He⁺ beside a point charge of −3 at a separation of 10, lowest π state: a lower bound from the local energy, built term by term

An electron moves around two fixed point charges on the z axis: A, of charge 2, at z = −5, and B, of charge −3, at z = 5. Its distances are a from A and b from B. E is the lowest level with angular momentum 1 about the z axis. In atomic units, without the constant Coulomb energy between A and B,
  H = −∇²/2 + V, with V = 3/b − 2/a.
A large variational calculation gives E ≈ −0.208402 (computed), and the continuum for this symmetry starts at 0. The task is to prove a lower bound without a basis set.

Use the prolate spheroidal coordinates λ = (a + b)/10 and μ = (a − b)/10, and let p = λ² − μ², so that λ ≥ 1, −1 ≤ μ ≤ 1 and V = λ/(5p) + μ/p. The lowest state is unique and has no nodes beyond those that its symmetry forces, so it is χ times a function of λ and μ, where χ = x + iy. As ∇²χ = 0, ∇²(χf) = χΔf, where Δf = ∇²f + 2∇χ·∇f/χ. Then
  |∇λ|² = (λ² − 1)/(25p), |∇μ|² = (1 − μ²)/(25p), ∇λ·∇μ = 0, Δλ = 4λ/(25p), Δμ = −4μ/(25p).

The local energy of φ = χ exp(−S) is
  W = Hφ/φ = V + ΔS/2 − |∇S|²/2.
For any state ψ of this form, integration by parts gives ⟨ψ|H − W|ψ⟩ = ∫|∇ψ − ψ∇φ/φ|²/2 ≥ 0, so E ≥ inf W (Barta's inequality). Here S must be finite inside the region. It may have cusps, but no kink across a surface, which would add a delta function to W. W is concave in the coefficients of S, so optimizing them is a convex problem with one constraint for each configuration, and only a few constraints are active. Adding a multiple of f to S changes W at the rate Δf/2 − ∇S·∇f. It can raise the best bound by at most its coefficient times the sum of these rates, weighted by the active constraints' Lagrange multipliers. Limits are for ε → 0⁺. Where W diverges, the constraint is that its leading coefficient is not negative, and the rates are those of that coefficient. The rates use the printed coefficients. Multipliers and optimized values are only computed. The multipliers add up to 1, apart from those where W diverges, and negligible ones are left out. “Proved” means that W ≥ the bound, with its denominators cleared, was verified rigorously for all configurations by Bernstein subdivision. Proved bounds are rounded down, and the gaps and their percentages come from the bounds and E as printed.

Start with S = αλ + βμ, for which
  W = −α²(λ² − 1)/(50p) − β²(1 − μ²)/(50p) + (2α + 5)λ/(25p) + (25 − 2β)μ/(25p).
With β = 5.8 and α = 4.3, E ≥ −0.37 is proved, which leaves a gap of 0.16 to the computed E.
At the optimum, the active constraints are:
  (1) λ = 1/ε + 1, μ = 1 (far away, on the axis, on the side of B): W → −α²/50, multiplier 0.61
  (2) λ = 1, μ = −0.84 (between A and B, 0.80 from A): W = −β²/50 + 25α/92 + 21β/92 − 50/23, multiplier 0.39
Constraint (2) lies on λ = 1, where
  W = −β²/50 + (2α + 5)/(25(1 − μ²)) + (25 − 2β)μ/(25(1 − μ²)).

Each new term comes from a scan of simple ones, with constants sized from the variational wave function. Every candidate in turn is added, with all the coefficients roughly optimized, and one is picked by how much of the gap it closes, with a penalty for a long Δf. The other candidates shown are sampled afterwards, favouring those that gain, but leaving out any that beat it or nearly tie. Pairs of the candidates shown are tried too, though some may be skipped. A pair is kept only if it looks clearly better than those tried that include the term picked and have no tiny coefficient. The search also tries dropping a term that it added earlier, or changing any constant in it. These tries are reported only when they are adopted.

Round 1. About 40 candidates are tried for a term γf, including these:
  f = ln(1 + λ² − μ²), Δf = (4(λ² − μ² − λ⁴ + μ⁴)/(1 + λ² − μ²)² − 2(2 − 5λ² − 5μ²)/(1 + λ² − μ²))/(25p).
  f = ln(1 + λ), Δf = (4λ/(1 + λ) − (λ² − 1)/(1 + λ)²)/(25p).
  f = ln(λ), Δf = (1/λ² + 3)/(25p).
One more from the sample is left out, because its weighted sum of rates is unreliable.
With all the coefficients optimized again:
  f | rates at (1), (2) | weighted sum | best γ | bound
  ln(1 + λ² − μ²) | 0, 0.35 | 0.14 | 0.96 | −0.251
  ln(1 + λ) | 0, 0.14 | 0.055 | 3.1 | −0.215
  ln(λ) | 0, 0.27 | 0.11 | 1.7 | −0.221
Keep ln(1 + λ), so that S = αλ + βμ + γ ln(1 + λ).
With γ = 3.12, β = 5.3 and α = 3.28, E ≥ −0.2154 is proved, which leaves a gap of 0.0070.
At the optimum, the active constraints are:
  (1) λ = 1.224, μ = −0.83 (2.0 from A): multiplier 0.96
  (2) λ = 1/ε + 1, μ = 1 (far away, on the axis, on the side of B): W → −α²/50, multiplier 0.04

Round 2. About 35 candidates are tried for a term δf, including these:
  f = μ⁴, Δf = 4(3μ² − 7μ⁴)/(25p).
  f = ln(1.5 − μ), Δf = (4μ/(1.5 − μ) − (1 − μ²)/(1.5 − μ)²)/(25p).
  f = μ², Δf = 2(1 − 5μ²)/(25p).
One more from the sample is left out, because its weighted sum of rates is unreliable.
With all the coefficients optimized again:
  f | rates at (1), (2) | weighted sum | best δ | bound
  μ⁴ | 0.062, 0 | 0.060 | 0.075 | −0.2112
  ln(1.5 − μ) | −0.0017, 0 | −0.0016 | −4.6 | −0.2091
  μ² | 0.014, 0 | 0.013 | 0.39 | −0.2098
Keep ln(1.5 − μ), so that S = αλ + βμ + γ ln(1 + λ) + δ ln(1.5 − μ).
With δ = −4.6, γ = 3.13, β = 3.379 and α = 3.233, E ≥ −0.20914 is proved, which leaves a gap of 0.00074.
At the optimum, the active constraints are:
  (1) λ = 1.226, μ = −0.87 (1.8 from A): multiplier 0.8
  (2) λ = 1.228, μ = −0.47 (3.8 from A): multiplier 0.16
  (3) λ = 1/ε + 1, μ = 1 (far away, on the axis, on the side of B): W → −α²/50, multiplier 0.04

Round 3. Try other constants in the term ln(1 + λ), written as ln(k + λ):
  k = 0.2: −0.21325
  k = 0.5: −0.21128
  k = 3: −0.20885
Keep k = 3, so that S = αλ + βμ + γ ln(3 + λ) + δ ln(1.5 − μ).
With δ = −4.605, γ = 10.6, β = 3.3757 and α = 2.1325, E ≥ −0.20886 is proved, which leaves a gap of 0.00046.
At the optimum, the active constraints are:
  (1) λ = 1.353, μ = −0.86 (2.5 from A): multiplier 0.74
  (2) λ = 1.35, μ = −0.47 (4.4 from A): multiplier 0.15
  (3) λ = 1, μ = −0.87 (between A and B, 0.65 from A): multiplier 0.09
  (4) λ = 1, μ = −0.5 (between A and B, 2.5 from A): multiplier 0.02

Round 4. About 30 candidates are tried for a term ηf, including these:
  f = 1/λ², Δf = −2(3/λ⁴ + 1/λ²)/(25p).
  f = μ⁴/λ², Δf = 6(2μ²/λ² − μ⁴/λ⁴ − 5μ⁴/λ²)/(25p).
  f = μ⁴.
  f = 1/λ, Δf = −2(1/λ³ + 1/λ)/(25p).
The rates are left out, because not all their weighted sums are reliable.
With all the coefficients optimized again:
  f | best η | bound
  1/λ² | −0.030 | −0.20847
  μ⁴/λ² | no gain (meaning under about 1% of what is left to gain)
  μ⁴ | no gain
  1/λ | −0.10 | −0.20845
Keep 1/λ, so that S = αλ + βμ + γ ln(3 + λ) + δ ln(1.5 − μ) + η/λ.
With η = −0.1, δ = −4.607, γ = 8.36, β = 3.3734 and α = 2.5958, E ≥ −0.208454 is proved, which leaves a gap of 0.000052.

In all, S = 2.5958λ + 3.3734μ + 8.36 ln(3 + λ) − 4.607 ln(1.5 − μ) − 0.1/λ
gives E ≥ −0.208454. The gap is 0.032% of the first one, and 0.025% of the binding energy. Optimized, all the terms give −0.208452, and leaving out one that was added earlier would give:
  without ln(3 + λ): −0.2269
  without ln(1.5 − μ): −0.2147